Which solvable potential comes closest to a sum of two powers?

In the continuum in three dimensions, H = −∇² + V(r) (ħ = 1, mass ½), with V(r) = r^(3/2) − 0.2/r. With n radial nodes, bound the levels (n = 0, ℓ = 3), (n = 1, ℓ = 2), (n = 2, ℓ = 1) and (n = 0, ℓ = 6) by pointwise comparison with solvable potentials. Errors, in brackets, are relative to the kinetic energy.

Bounds are rounded outwards (lower ones down, upper ones up). Errors and the gap come from the printed numbers.

Let U be V plus the centrifugal term. If U − W ≥ c everywhere, min–max puts each level above c plus W's level, and U − W ≤ c puts it below. Each c is proved in interval arithmetic, for rounded parameters. Only some of the forms tried are listed. On each side the last is the best, leaving aside any that barely improves on a simpler one. Errors are measured from the middle of the node count's interval.

For n = 0, ℓ = 3, U = r^(3/2) − 0.2/r + 12/r², and a validated node count gives 7.01463 < E < 7.01464, with a kinetic energy near 3.07.
- The Coulomb form, W = s(s − 1)/r² − b/r, has the level −b²/(2n + 2s)². With s = 4 and b = 13.4: W = 12/r² − 13.4/r and U − W ≥ 9.217, tightest at r ≈ 2.4. Adding −(13.4/8)² ≈ −2.806 gives E ≥ 6.41 (20%).
- The Pöschl–Teller form, W = α²s(s − 1)/sinh²(αr) − α²b(b + 1) sech²(αr), has the level −α²(b − s − 2n)² if b > s + 2n. With α = 0.15, s = 3.89 and b = 32.6: W = 0.25294725/sinh²(0.15r) − 24.6456 sech²(0.15r) and U − W ≥ 25.55337, tightest at r ≈ 1.8 and 3.0. Adding −(0.15·28.71)² ≈ −18.54594 gives E ≥ 7.0074 (0.24%).
- From below, the search found no gain from moving s away from 4 in the Coulomb form.
- The oscillator form, W = s(s − 1)/r² + b²r², has the level b(4n + 2s + 1). With s = 4 and b = 0.689: W = 12/r² + 0.474721r² and U − W ≤ 0.9068, tightest at r ≈ 2.6. Adding 0.689·9 ≈ 6.2010 gives E ≤ 7.108 (3.0%).
- The trigonometric Rosen–Morse form, W = s(s − 1)α²/sin²(αr) − bα cot(αr), has the level −b²/(2n + 2s)² + α²(n + s)² inside a wall at π/α. With α = 0.44, s = 5.15 and b = 13.1: W = 4.137716/sin²(0.44r) − 5.764 cot(0.44r) and U − W ≤ 3.5319, tightest at r ≈ 1.9 and 3.1. Adding 2.266² − (13.1/10.3)² ≈ 3.5172 gives E ≤ 7.050 (1.2%).
- From above, the search found no gain from moving s away from 4 in the oscillator form.
The gap is 1.4%. This is how far the two best curves lie from U:
r | 1.3 | 1.9 | 2.5 | 3.1 | 3.9
probability inside r | 2% | 17% | 52% | 84% | 98%
Pöschl–Teller, below | 0.0389 | 0.0006 | 0.0033 | 0.0001 | 0.0451
trigonometric Rosen–Morse, above | 0.2706 | 0.0019 | 0.0149 | 0.0002 | 0.1614

For n = 1, ℓ = 2, U = r^(3/2) − 0.2/r + 6/r², and a validated node count gives 8.2200 < E < 8.2201, with a kinetic energy near 3.59.
- Coulomb, with s = 3 and b = 13.4: W = 6/r² − 13.4/r and U − W ≥ 9.217, tightest at r ≈ 2.4. Adding −(13.4/8)² ≈ −2.806 gives E ≥ 6.41 (50%).
- Pöschl–Teller, with α = 0.15, s = 2.9 and b = 33: W = 0.123975/sinh²(0.15r) − 25.245 sech²(0.15r) and U − W ≥ 25.9608, tightest at r ≈ 3.5. Adding −(0.15·28.1)² ≈ −17.7662 gives E ≥ 8.194 (0.73%).
- Oscillator, with s = 3 and b = 0.669: W = 6/r² + 0.447561r² and U − W ≤ 1.106, tightest at r ≈ 2.9. Adding 0.669·11 ≈ 7.359 gives E ≤ 8.47 (7.0%).
- Trigonometric Rosen–Morse, with α = 0.47, s = 4 and b = 10.6: W = 2.6508/sin²(0.47r) − 4.982 cot(0.47r) and U − W ≤ 3.945, tightest at r ≈ 1.3 and 3.5. Adding 2.35² − (10.6/10)² ≈ 4.399 gives E ≤ 8.35 (3.6%).

For n = 2, ℓ = 1, U = r^(3/2) − 0.2/r + 2/r², and a validated node count gives 9.4215 < E < 9.4216, with a kinetic energy near 4.11.
- Pöschl–Teller, with α = 0.16, s = 1.93 and b = 29.9: W = 0.04594944/sinh²(0.16r) − 23.652096 sech²(0.16r) and U − W ≥ 24.067, tightest at r ≈ 0.86 and 3.7. Adding −(0.16·23.97)² ≈ −14.7088 gives E ≥ 9.358 (1.5%).
- Oscillator, with s = 2 and b = 0.651: W = 2/r² + 0.423801r² and U − W ≤ 1.323, tightest at r ≈ 3.2. Adding 0.651·13 ≈ 8.463 gives E ≤ 9.79 (9.0%).
- Trigonometric Rosen–Morse, with α = 0.49, s = 2.95 and b = 8.83: W = 1.38117525/sin²(0.49r) − 4.3267 cot(0.49r) and U − W ≤ 4.697, tightest at r ≈ 0.93 and 3.9. Adding 2.4255² − (8.83/9.9)² ≈ 5.088 gives E ≤ 9.79 (9.0%).

For n = 0, ℓ = 6, U = r^(3/2) − 0.2/r + 42/r², and a validated node count gives 10.99146 < E < 10.99147, with a kinetic energy near 4.75.
- Coulomb, with s = 7 and b = 29.5: W = 42/r² − 29.5/r and U − W ≥ 14.873, tightest at r ≈ 3.3. Adding −(29.5/14)² ≈ −4.440 gives E ≥ 10.43 (12%).
- Pöschl–Teller, with α = 0.11, s = 6.84 and b = 56.3: W = 0.48334176/sinh²(0.11r) − 39.034479 sech²(0.11r) and U − W ≥ 40.58544, tightest at r ≈ 2.5. Adding −(0.11·49.46)² ≈ −29.60013 gives E ≥ 10.9853 (0.13%).
- Oscillator, with s = 7 and b = 0.637: W = 42/r² + 0.405769r² and U − W ≤ 1.5205, tightest at r ≈ 3.5. Adding 0.637·15 ≈ 9.5550 gives E ≤ 11.076 (1.8%).
- Trigonometric Rosen–Morse, with α = 0.32, s = 8.95 and b = 28.8: W = 7.286016/sin²(0.32r) − 9.216 cot(0.32r) and U − W ≤ 5.3949, tightest at r ≈ 2.7 and 4.1. Adding 2.864² − (28.8/17.9)² ≈ 5.6138 gives E ≤ 11.009 (0.37%).

By these comparisons, the step from (n = 0, ℓ = 3) up to (n = 1, ℓ = 2) is between 1.14 and 1.35, which proves their order.